An electron in a nanocrystal of tetrahedral symmetry with 34 facets

In nm, the crystal is cut out by x ≤ 3, x + y ≤ 5, x + y − z ≤ 5 and 2x + y + z ≤ 8, with their images under permutations of x, y and z and changes of two signs. Bound the lowest eigenvalue λ of the continuum −∇² with hard walls, and the confinement energy 38.1λ/m meV for an effective mass of m = 0.04 electron masses.

Bounds are rounded outwards (lower ones down, upper ones up). Gaps, percentages and energies in meV come from the printed bounds.

facet | copies | corners | area | distance from (0, 0, 0) | copies×area/distance
x = 3 | 6 | (3, 0, −2), (3, 2, 0), (3, 0, 2), (3, −2, 0) | 8 | 3 | 16
x + y = 5 | 12 | (3, 2, 0), (2, 3, 0), (5/2, 5/2, 1/2) | √2/4 | 5√2/2 | 6/5
x + y − z = 5 | 4 | (3, 0, −2), (2, 0, −3), (0, 2, −3), (0, 3, −2), (2, 3, 0), (3, 2, 0) | 13√3/2 | 5√3/3 | 78/5
2x + y + z = 8 | 12 | (3, 2, 0), (5/2, 5/2, 1/2), (2, 2, 2), (5/2, 1/2, 5/2), (3, 0, 2) | 3√6/2 | 4√6/3 | 27/2

The volume is 48 + 5 + 130/3 + 48 = 433/3, and a ball of that volume has a lower level (Faber–Krahn), so λ ≥ 0.9320. A trial state that is constant on scaled copies of the surface gives λ ≤ π²Σ(area/distance)/(3×volume) ≈ π²×46.300/(3×144.33), at most 1.056.

The section at height z or −z has the area S = 34 − 2z − 3z² for 0 ≤ z ≤ 1/2, 103/3 − 10z/3 − 5z²/3 for 1/2 ≤ z ≤ 2, 21 + 10z − 5z² for 2 ≤ z ≤ 5/2 and 71 − 30z + 3z² for 5/2 ≤ z ≤ 3. By Faber–Krahn in the plane it costs at least V = (2.4048255…)²π/S, so the lowest level of −f″ + Vf is a lower bound. With each slab's least V, integrate −f″ + Vf = 0.89f downwards from f(3) = 0:

down to z | largest S | V ≥ | −f′/f
2.8 | 10.52 | 1.72 | 5.06
2.6 | 13.28 | 1.36 | 2.57
2.4 | 16.20 | 1.12 | 1.73
2.2 | 18.80 | 0.966 | 1.30
2 | 21.00 | 0.865 | 1.03
1.8 | 22.93 | 0.792 | 0.834
1.6 | 24.73 | 0.734 | 0.688
1.4 | 26.40 | 0.688 | 0.569
1.2 | 27.93 | 0.650 | 0.468
1 | 29.33 | 0.619 | 0.378
0.8 | 30.60 | 0.593 | 0.296
0.6 | 31.73 | 0.572 | 0.219
0.4 | 32.72 | 0.555 | 0.145
0.2 | 33.48 | 0.542 | 0.073
0 | 34.00 | 0.534 | 0.0015

With no node and f still growing at the middle, λ ≥ 0.89. Among states even under x ↔ y and x ↔ −y, Liu's Crouzeix–Raviart bound (12834 faces) puts the first two levels above 0.894 and 1.69. Given the second, Lehmann–Goerisch turns each Ritz upper bound into a lower one, here with polynomials on 110 tetrahedra:

degree | functions | lower | upper | gap/upper | time
2 | 124 | 0.934 | 0.986 | 5.3% | 30 ms
3 | 443 | 0.9620 | 0.9640 | 0.21% | 80 ms
4 | 1080 | 0.96290 | 0.96337 | 0.049% | 0.2 s
6 | 3748 | 0.963156 | 0.963216 | 0.0062% | 1.1 s

With 0.963156 ≤ λ ≤ 0.963216, the energy is 917.406 to 917.464 meV, of which Faber–Krahn proves 97% and the slices 92%. The lowest level that is odd under x ↔ y lies in [1.9553, 1.9577], by the same method, so it is 944.9 to 947.4 meV higher.